A one-dimensional complex ABCD with contact forces

The real line holds one particle A of mass 3 and charge −1, one particle B of mass 2 and charge 1, one particle C of mass 2 and charge −1 and one particle D of mass 3 and charge 1. H = Σpᵢ²/2mᵢ + Σgᵢⱼδ(xᵢ − xⱼ) over six pairs (ħ = 1), with the charges' products g(AB) = −1, g(AC) = 1, g(AD) = −1, g(BC) = −1, g(BD) = 1 and g(CD) = −1. Is ABCD stable, and where is the bottom E of its spectrum?

Decimal bounds, including those on the margin of stability, are rounded outwards (lower ones down, upper ones up). Percentages come from the printed bounds.

A pair of reduced mass μ has the cusp exp(−κ|x|), with κ = −μg: κ(AB) = 1 × 6/5 = 6/5, κ(AC) = −1 × 6/5 = −6/5, κ(AD) = 1 × 3/2 = 3/2, κ(BC) = 1 × 1 = 1, κ(BD) = −1 × 6/5 = −6/5 and κ(CD) = 1 × 6/5 = 6/5. So AB is bound at −½ × 6/5 × 1 = −3/5, AD is bound at −½ × 3/2 × 1 = −3/4, BC is bound at −½ × 1 × 1 = −1/2 and CD is bound at −½ × 6/5 × 1 = −3/5.

Hall–Post: the internal kinetic energy is the sum of the pairs' relative ones with weights (mᵢ + mⱼ)/10, and each weight divides that pair's energy. Dropping the AC and BD repulsion leaves E ≥ −(3/5)/(1/2) − (3/4)/(3/5) − (1/2)/(2/5) − (3/5)/(1/2) = −49/10 = −4.9000.

Barta: E is at least the least Hψ/ψ of any positive ψ. The product ψ of the six cusps cancels every δ, and decays in each gap at the rate a = Σκ of the pairs spanning it. With vᵢ = −∂ᵢ ln ψ/mᵢ, the twelve orderings up to reflection have
ordering | a | v | Hψ/ψ = −Σ½mv²
ABCD | 3/2, 1/10, 3/2 | −1/2, 7/10, −7/10, 1/2 | −173/100
ABDC | 3/2, 1/10, 1 | −1/2, 7/10, −3/10, 1/2 | −5/4
ACBD | 3/2, 49/10, 3/2 | −1/2, −17/10, 17/10, 1/2 | −653/100
ACDB | 3/2, 49/10, 1 | −1/2, −17/10, 13/10, 1/2 | −121/20
ADBC | 3/2, 0, 1 | −1/2, 1/2, −1/2, 1/2 | −5/4
ADCB | 3/2, 0, 1 | −1/2, 1/2, −1/2, 1/2 | −5/4
BACD | 1, 1/10, 3/2 | −1/2, 3/10, −7/10, 1/2 | −5/4
BADC | 1, 1/10, 1 | −1/2, 3/10, −3/10, 1/2 | −77/100
BCAD | 1, 0, 3/2 | −1/2, 1/2, −1/2, 1/2 | −5/4
BDAC | 1, 49/10, 1 | −1/2, −13/10, 13/10, 1/2 | −557/100
CABD | 1, 49/10, 3/2 | −1/2, −13/10, 17/10, 1/2 | −121/20
CBAD | 1, 0, 3/2 | −1/2, 1/2, −1/2, 1/2 | −5/4
The least value, in ACBD, proves E ≥ −653/100 = −6.5300. The rate between AD and BC is 0, so ψ is not normalizable and is no trial state.

The v need not be a gradient. Squaring ∂ᵢ + mᵢvᵢ proves E ≥ −max Σ½mv² whenever the separation speeds of two neighbours, before and after their exchange, add up to at least −2g: 2 for AB, −2 for AC, 2 for AD, 2 for BC, −2 for BD and 2 for CD. The optimum rounds to this, with v reversed and negated in mirror images.
ordering | v | Σ½mv²
ABCD | −0.8, −0.02, 0.02, 0.8 | 1.9208
ABDC | −0.63, 0.62, −0.36, 0.86 | 1.91375
ACBD | 0, −0.98, 0.98, 0 | 1.9208
ACDB | 0, −1.07, 0.72, 0 | 1.9225
ADBC | −0.67, 0.5, −0.52, 0.78 | 1.92715
ADCB | −0.8, 0.03, 0.24, 0.94 | 1.90255
BACD | −0.86, 0.36, −0.62, 0.63 | 1.91375
BADC | −0.95, −0.2, 0.2, 0.95 | 1.925
BCAD | −0.78, 0.52, −0.5, 0.67 | 1.92715
BDAC | 0, −0.8, 0.8, 0 | 1.92
CABD | 0, −0.72, 1.07, 0 | 1.9225
CBAD | −0.94, −0.24, −0.03, 0.8 | 1.90255
In ADBC, for instance, AD has 1.17 + 0.83 = 2 with DABC, DB has −1.02 − 0.98 = −2 with ABDC and BC has 1.3 + 0.7 = 2 with ADCB. Hence E ≥ −1.92715.

For an upper bound, let the rate in a gap depend freely on the two groups that it separates: a = 1.8 for A–BCD, 1.4 for B–ACD, 1.4 for C–ABD, 1.8 for D–ABC, 1.1 for AB–CD, 4.1 for AC–BD and 0.95 for AD–BC.
ordering | probability, rounded to sum to 1 | v | Σ½mv² | contacts Σga
ABCD | 0.0795 | −0.6, 0.35, −0.35, 0.6 | 1.325 | −1.8 − 1.1 − 1.8 = −4.7
ABDC | 0.1022 | −0.6, 0.35, −0.1, 0.7 | 1.168 | −1.8 + 1.1 − 1.4 = −2.1
ACBD | 0.0214 | −0.6, −1.15, 1.15, 0.6 | 3.725 | 1.8 − 4.1 + 1.8 = −0.5
ACDB | 0.0274 | −0.6, −1.15, 0.9, 0.7 | 3.568 | 1.8 − 4.1 + 1.4 = −0.9
ADBC | 0.1183 | −0.6, 17/60, −0.225, 0.7 | 1.201 | −1.8 + 0.95 − 1.4 = −2.25
ADCB | 0.1183 | −0.6, 17/60, −0.225, 0.7 | 1.201 | −1.8 − 0.95 − 1.4 = −4.15
BACD | 0.1022 | −0.7, 0.1, −0.35, 0.6 | 1.168 | −1.4 + 1.1 − 1.8 = −2.1
BADC | 0.1314 | −0.7, 0.1, −0.1, 0.7 | 1.010 | −1.4 − 1.1 − 1.4 = −3.9
BCAD | 0.1183 | −0.7, 0.225, −17/60, 0.6 | 1.201 | −1.4 + 0.95 − 1.8 = −2.25
BDAC | 0.0353 | −0.7, −0.9, 0.9, 0.7 | 3.410 | 1.4 − 4.1 + 1.4 = −1.3
CABD | 0.0274 | −0.7, −0.9, 1.15, 0.6 | 3.568 | 1.4 − 4.1 + 1.8 = −0.9
CBAD | 0.1183 | −0.7, 0.225, −17/60, 0.6 | 1.201 | −1.4 − 0.95 − 1.8 = −4.15
The unrounded entries give E ≤ −1.4952, and sums of 3, 8 and 24 such functions give −1.5163, −1.5563 and −1.5785 (1.2 s).

Against E ≤ −1.5785, relative gaps are 210% for Hall–Post, 314% for Barta and 22% for the unrounded v, whose bound is −1.9185 (30 ms). Dropping the AC repulsion lowers that to −2.397. Dropping the BD repulsion lowers that to −2.397. Uncertified, the optimum's multipliers (and the trial state) give probability 0.080 (0.134) to BADC, 0.083 (0.117) to CBAD and 0.083 (0.117) to ADCB, the trial state's three likeliest orderings, while ⟨δ⟩ is 0.97 (0.94) for AB, 0.10 (0.38) for AC, 1.20 (1.20) for AD, 0.90 (0.84) for BC, 0.10 (0.38) for BD and 0.97 (0.94) for CD.

The same bound on the fragments gives thresholds of −5/4 for AD + BC, −6/5 for AB + CD, at least −1.1603 for B + ACD, at least −1.1603 for C + ABD, at least −1.0103 for A + BCD, at least −1.0103 for D + ABC and 0 for AC + BD. So ABCD is stable, by at least 0.3285 and at most 0.6685, against AD + BC.